30 free fermions in a decomino

A B · · ·
C D E · ·
F G H I J

A to J are unit squares. Spinless fermions fill the lowest 30 levels λₙ of the continuum −∇² in their union, which has hard walls. Bound each level and the total energy. Do these levels obey Pólya's conjecture?

Bounds are rounded outwards (lower ones down, upper ones up), and the levels' ratios to Pólya's bound are rounded down. Gaps and percentages come from the printed bounds.

With area 10, the Li–Yau bound on the sum is 2π×30²/10 ≥ 565.4. Cutting the region into rectangles, and freeing each side that isn't entirely wall, lowers every level. A rectangle's levels are π² times the sum of (half-waves/length)² along x and y:

piece | size | hard on | levels/π²
ABCDFG | 2×3 | left, bottom, top | (1/4)² + (1/3)² = 25/144; (1/4)² + (2/3)² = 73/144; (3/4)² + (1/3)² = 97/144; (3/4)² + (2/3)² = 145/144; (1/4)² + 1 = 17/16; (3/4)² + 1 = 25/16; (5/4)² + (1/3)² = 241/144; (1/4)² + (4/3)² = 265/144; (5/4)² + (2/3)² = 289/144; (3/4)² + (4/3)² = 337/144; (5/4)² + 1 = 41/16; (1/4)² + (5/3)² = 409/144; (7/4)² + (1/3)² = 457/144; (3/4)² + (5/3)² = 481/144; (5/4)² + (4/3)² = 481/144; (7/4)² + (2/3)² = 505/144; (1/4)² + 2² = 65/16; (7/4)² + 1 = 65/16; too high: (5/4)² + (5/3)² = 625/144
EH | 1×2 | bottom, top | 0 + (1/2)² = 1/4; 0 + 1 = 1; 1 + (1/2)² = 5/4; 1 + 1 = 2; 0 + (3/2)² = 9/4; 1 + (3/2)² = 13/4; 0 + 2² = 4; too high: 2² + (1/2)² = 17/4
IJ | 2×1 | right, bottom, top | (1/4)² + 1 = 17/16; (3/4)² + 1 = 25/16; (5/4)² + 1 = 41/16; (1/4)² + 2² = 65/16; (7/4)² + 1 = 65/16; too high: (3/4)² + 2² = 73/16

Hard partitions raise every level:

piece | size | levels/π²
AB, IJ | 2×1 | (1/2)² + 1 = 5/4; 1 + 1 = 2; (3/2)² + 1 = 13/4; (1/2)² + 2² = 17/4; 1 + 2² = 5; 2² + 1 = 5; too high: (3/2)² + 2² = 25/4
CDEFGH | 3×2 | (1/3)² + (1/2)² = 13/36; (2/3)² + (1/2)² = 25/36; (1/3)² + 1 = 10/9; 1 + (1/2)² = 5/4; (2/3)² + 1 = 13/9; 1 + 1 = 2; (4/3)² + (1/2)² = 73/36; (1/3)² + (3/2)² = 85/36; (2/3)² + (3/2)² = 97/36; (4/3)² + 1 = 25/9; (5/3)² + (1/2)² = 109/36; 1 + (3/2)² = 13/4; (5/3)² + 1 = 34/9; (4/3)² + (3/2)² = 145/36; (1/3)² + 2² = 37/9; 2² + (1/2)² = 17/4; (2/3)² + 2² = 40/9; 1 + 2² = 5; 2² + 1 = 5; too high: (5/3)² + (3/2)² = 181/36

Crouzeix–Raviart levels μₙ on triangles of diameter at most h give 1/λₙ ≤ 1/μₙ + (0.1893h)² (Liu). This proves λ₃₄ ≥ 52.2, which lets the Lehmann–Goerisch method turn 33 piecewise polynomial Ritz functions into lower bounds. Level by level, there are four lower bounds and two upper ones:

n | ≥ cut | ≥ enclosing 5×3 box | ≥ Liu | ≥ Lehmann | ≤ Ritz | ≤ partitioned
1 | 1.71 | 1.49 | 2.69 | 2.7030 | 2.7031 | 3.57
2 | 2.46 | 2.67 | 5.40 | 5.4254 | 5.4255 | 6.86
3 | 5.00 | 4.64 | 7.02 | 7.0535 | 7.0536 | 10.97
4 | 6.64 | 4.78 | 9.62 | 9.6984 | 9.6985 | 12.34
5 | 9.86 | 5.96 | 11.28 | 11.3472 | 11.3473 | 12.34
6 | 9.93 | 7.41 | 11.77 | 11.8322 | 11.8323 | 12.34
7 | 10.48 | 7.93 | 13.13 | 13.2148 | 13.2149 | 14.26
8 | 10.48 | 10.26 | 13.93 | 14.0126 | 14.0127 | 19.74
9 | 12.33 | 10.70 | 16.55 | 16.6575 | 16.6576 | 19.74
10 | 15.42 | 10.96 | 19.31 | 19.5024 | 19.5025 | 19.74
11 | 15.42 | 11.44 | 19.46 | 19.6388 | 19.6389 | 20.02
12 | 16.51 | 13.42 | 19.60 | 19.7392 | 19.7393 | 23.31
13 | 18.16 | 14.25 | 22.65 | 22.8948 | 22.8950 | 26.60
14 | 19.73 | 15.30 | 24.23 | 24.4823 | 24.4825 | 27.42
15 | 19.80 | 16.18 | 26.09 | 26.3686 | 26.3689 | 29.89
16 | 22.20 | 17.94 | 27.73 | 28.0885 | 28.0888 | 32.08
17 | 23.09 | 18.59 | 28.65 | 28.9692 | 28.9697 | 32.08
18 | 25.29 | 19.12 | 29.45 | 29.8562 | 29.8565 | 32.08
19 | 25.29 | 19.73 | 30.26 | 30.6327 | 30.6332 | 37.29
20 | 28.03 | 20.44 | 34.50 | 34.9497 | 34.9511 | 39.76
21 | 31.32 | 21.09 | 35.07 | 35.5975 | 35.5989 | 40.58
22 | 32.07 | 23.73 | 36.53 | 37.1776 | 37.1795 | 41.95
23 | 32.96 | 23.86 | 38.76 | 39.4249 | 39.4275 | 41.95
24 | 32.96 | 24.08 | 39.82 | 40.5238 | 40.5272 | 41.95
25 | 34.61 | 26.36 | 40.39 | 41.1627 | 41.1656 | 43.87
26 | 39.47 | 27.41 | 40.90 | 41.6836 | 41.6868 | 49.35
27 | 40.09 | 27.81 | 42.77 | 43.5727 | 43.5790 | 49.35
28 | 40.09 | 28.99 | 43.01 | 43.8474 | 43.8532 | 49.35
29 | 40.09 | 29.21 | 44.38 | 45.1873 | 45.1982 | 49.35
30 | 40.09 | 29.65 | 46.62 | 47.4851 | 47.5044 | 49.35

Below, bracketing sums the cut and partitioned columns, and the finer Liu row and the last row sum theirs. The other rows are separate runs. Rows with a polynomial degree use Lehmann–Goerisch and Ritz, on meshes that are plain or graded towards the re-entrant corners. Liu's totals are compared with the last upper bound.

method | size | total ≥ | total ≤ | gap/upper | time
bracketing | 3 and 3 pieces | 661 | 890 | 26% | –
Liu, h = 0.35 | 448 edges | 648.8 | – | 18% | 90 ms
Liu, h = 0.088 | 7552 edges | 781.5 | – | 1.4% | 2.1 s
degree 2 | 129 functions | no bound, as Ritz value 33 is 61.08 | 851.9 | – | 20 ms
degree 3 | 313 functions | 730 | 800 | 8.8% | 70 ms
degree 3, graded | 517 functions | 740 | 798 | 7.3% | 0.1 s
degree 5, graded | 2081 functions | 792.729 | 792.793 | 0.0081% | 0.3 s

Pólya's λₙ ≥ 4πn/10 holds for all 30: in order, the levels are at least 2.15, 2.15, 1.87, 1.92, 1.80, 1.56, 1.50, 1.39, 1.47, 1.55, 1.42, 1.30, 1.40, 1.39, 1.39, 1.39, 1.35, 1.31, 1.28, 1.39, 1.34, 1.34, 1.36, 1.34, 1.31, 1.27, 1.28, 1.24, 1.23, 1.25 times as high. Summed, it would give 584.3, or 74% of the last upper bound.